Boundary terms in a cluster bound for the Hubbard model on the honeycomb lattice at n = 1

Spin-½ electrons move on an infinite two-dimensional lattice with sites A and B in each cell. Each cell's bonds, with the far end's cell offset in brackets, are A–B, B–A(1,0), B–A(0,1). Each site has three bonds.

  H = −Σ_bonds t T_ij + Σ_sites (U/2) q_i²,

with T_ij = Σ_σ (c†_iσ c_jσ + h.c.) and q_i = n_i − 1. Here t = 1 and U = 5. There is n = 1 electron per site, and e is the ground-state energy per site.

Take the cluster A00 B00 A01 B01 A10, with sites numbered 1 to 5 in that order. Sites are named by position, so B10 is site B of cell (1,0). Which equalities between the means of equivalent operators raise its lower bound on e most, starting from equal weights?

Bounds are rounded outwards (lower ones down, upper ones up). Gaps and percentages come from the printed numbers.

Averaging a ground state over the lattice's symmetries keeps its energy and gives equivalent terms equal means. All sites are equivalent. So if a cluster operator h has the same total coefficient, for each type of term, as one cell of H, then 2e = ⟨h⟩, which is at least the lowest level λ of h over all sectors of particle number and Sᶻ. Particle–hole symmetry makes a chemical potential unnecessary. A cluster's means refer to the lowest state of h, or to a mixture if there are several. The cluster has the bonds 12 23 25 34. Equal weights give
  h = −0.75(T_12 + T_23 + T_25 + T_34) + (q_1² + q_2² + q_3² + q_4² + q_5²),
and e ≥ −1.1220. The largest sector has 100 states. Some of the means that should agree are (uncertified)
  q_1² 0.172, q_2² 0.321, q_3² 0.272, q_4² 0.227, q_5² 0.172;
  T_12 1.140, T_23 0.705, T_25 1.140, T_34 1.558.

Upper bounds come from trial states. Uncorrelated sites, filled at random so as to minimize just the on-site terms, have energy 0. A Hartree–Fock state (local spins up to 0.39, hardly any net spin) gives e ≤ −0.5582. Separate strips holding 11/12 of the bonds, in matrix-product states of bond dimension 120, give e ≤ −0.5826. A gap is the distance from a lower bound to −0.5826, relative to the energy 0.5826 gained over the uncorrelated sites.

If operators F and G are equivalent in the lattice, a multiple of F − G may be added to h, and the best one forces ⟨F⟩ = ⟨G⟩. We write S_i for the spin at i, X_ij = Σ_σ (c†_iσ c_jσ + h.c.)(n_i,−σ − ½) and Y_ij = Σ_σ (c†_iσ c_jσ + h.c.)(n_i,−σ − n_j,−σ)². For the five types of operator whose means disagree most, among simple ones on up to three orbitals, imposing just the most violated relation gives
  Y_34 − Y_23, with mean 0.994: e ≥ −1.0550;
  T_34 − T_23, with mean 0.853: e ≥ −1.0657;
  S_2·S_3 − S_3·S_4, with mean 0.404: e ≥ −1.0449;
  q_2² T_34 − q_5² T_23, with mean 0.376: e ≥ −1.0368;
  q_2² − q_5², with mean 0.149: e ≥ −1.0797.
Each step below makes such trials and keeps the best, reoptimizing all coefficients. An arrow is a translation, and ~ another symmetry.
step | F | G | their sites | ⟨F⟩, ⟨G⟩ before | both after | lower bound | its rise as a share of the starting gap
1 | q_2² T_34 | q_5² T_23 | B00 A01 B01 ~ A10 B00 A01 | 0.482, 0.106 | 0.272 | −1.0368 | 16%
2 | S_2·S_3 | S_3·S_4 | B00 A01 ~ A01 B01 | −0.126, −0.511 | −0.302 | −0.9819 | 10%
3 | q_3² | q_1² | A01 → A00 | 0.277, 0.095 | 0.187 | −0.9442 | 7.0%
4 | q_2² | q_4² | B00 → B01 | 0.293, 0.104 | 0.241 | −0.9117 | 6.0%
5 | Y_34 | Y_25 | A01 B01 ~ B00 A10 | 1.011, 0.640 | 0.846 | −0.8914 | 3.8%
6 | X_15 | X_42 | A00 A10 ~ B01 B00 | 0.190, −0.063 | 0.037 | −0.8793 | 2.2%
7 | q_5² T_23 | q_3² T_12 | A10 B00 A01 ~ A01 A00 B00 | 0.236, 0.129 | 0.185 | −0.8651 | 2.6%
8 | Y_25 | Y_23 | B00 A10 ~ B00 A01 | 0.799, 0.647 | 0.735 | −0.8616 | 0.6%
9 | q_4² T_23 | q_5² T_12 | B01 B00 A01 ~ A10 A00 B00 | 0.207, 0.112 | 0.175 | −0.8569 | 0.9%

At step 4 the largest mismatch, 0.212 between T_12 and T_34, would have gained 0.0042, against 0.0325 for the one kept. Steps 1, 2, 5, 6, 7, 8 and 9 bring in operators that h did not contain. Rounded to three decimals, the final certificate adds to h
  0.844(q_2² T_34 − q_5² T_23) + 0.235(S_2·S_3 − S_3·S_4) + 0.801(q_3² − q_1²) + 1.009(q_2² − q_4²) + 0.27(Y_34 − Y_25) + 0.183(X_15 − X_42) + 0.315(q_5² T_23 − q_3² T_12) + 0.141(Y_25 − Y_23) + 0.186(q_4² T_23 − q_5² T_12).
With 0, 1, 2, … electrons the lowest levels are about 5.00, 1.54, −1.02, −1.678, −1.713, −1.714, −1.713, −1.678, −1.02, 1.54, 5.00. The proved minimum gives e ≥ −1.7138/2 = −0.8569.

Optimizing the weights of H's terms imposes 7 relations and gives −0.8705. Whole families, with P_ij = c†_i↑ c†_i↓ c_j↓ c_j↑ + h.c., S_ij = ½ c†_i σ c_j + h.c. (σ being the Pauli matrices) and R_kij = c†_k↑ c†_k↓ (c_i↓ c_j↑ + c_j↓ c_i↑) + h.c., add to that:
family | more relations | lower bound | share of that gap closed
+ q_k² S_i·S_j | 18 | −0.8238 | 16%
+ X_ij | 7 | −0.8322 | 13%
+ S_k·S_ij | 7 | −0.8424 | 10%
+ S_i·S_j | 6 | −0.8438 | 9.3%
+ q_k² T_ij | 11 | −0.8462 | 8.4%
+ P_ij | 6 | −0.8519 | 6.5%
+ R_kij | 7 | −0.8528 | 6.1%
+ q_i q_j | 6 | −0.8534 | 5.9%
+ q_k T_ij | 7 | −0.8577 | 4.4%
+ q_i² q_j² | 6 | −0.8594 | 3.9%
+ Y_ij | 3 | −0.8638 | 2.3%
+ the families on up to two orbitals together | 34 | −0.8142 | 20%
+ the families on up to three orbitals together | 84 | −0.8011 | 24%
The first eight families' largest mismatches at the optimized weights are q_5² S_1·S_2 0.010 against q_2² S_3·S_4 −0.078; X_51 0.146 against X_42 −0.028; S_4·S_35 0.279 against S_5·S_24 0.099; S_2·S_5 −0.222 against S_3·S_4 −0.360; q_4² T_23 0.238 against q_5² T_12 0.163; P_24 −0.002 against P_15 −0.083; R_324 0.202 against R_215 0.152; q_2 q_4 −0.002 against q_1 q_5 −0.083.
The last row took 4 s from a warm start, and the nine chosen relations reach 83% of its gain over their starting point.

The gap 0.2185 of the best bound splits among the terms of H by the difference of their uncertified means:
term | coefficient per site | mean in the bound | in the best trial state | part of the gap
q_i² | 2.5 | 0.2453 | 0.1784 | −0.167
T_ij | −1.5 | 0.9428 | 0.6858 | 0.386

Result: −0.8011 ≤ e ≤ −0.5826, a gap of 38%. The lower bound comes from adding the families on up to three orbitals together, by a separate certificate that is not shown. The best mean-field energy found, −0.5582, is too high by 0.0244 to 0.2429.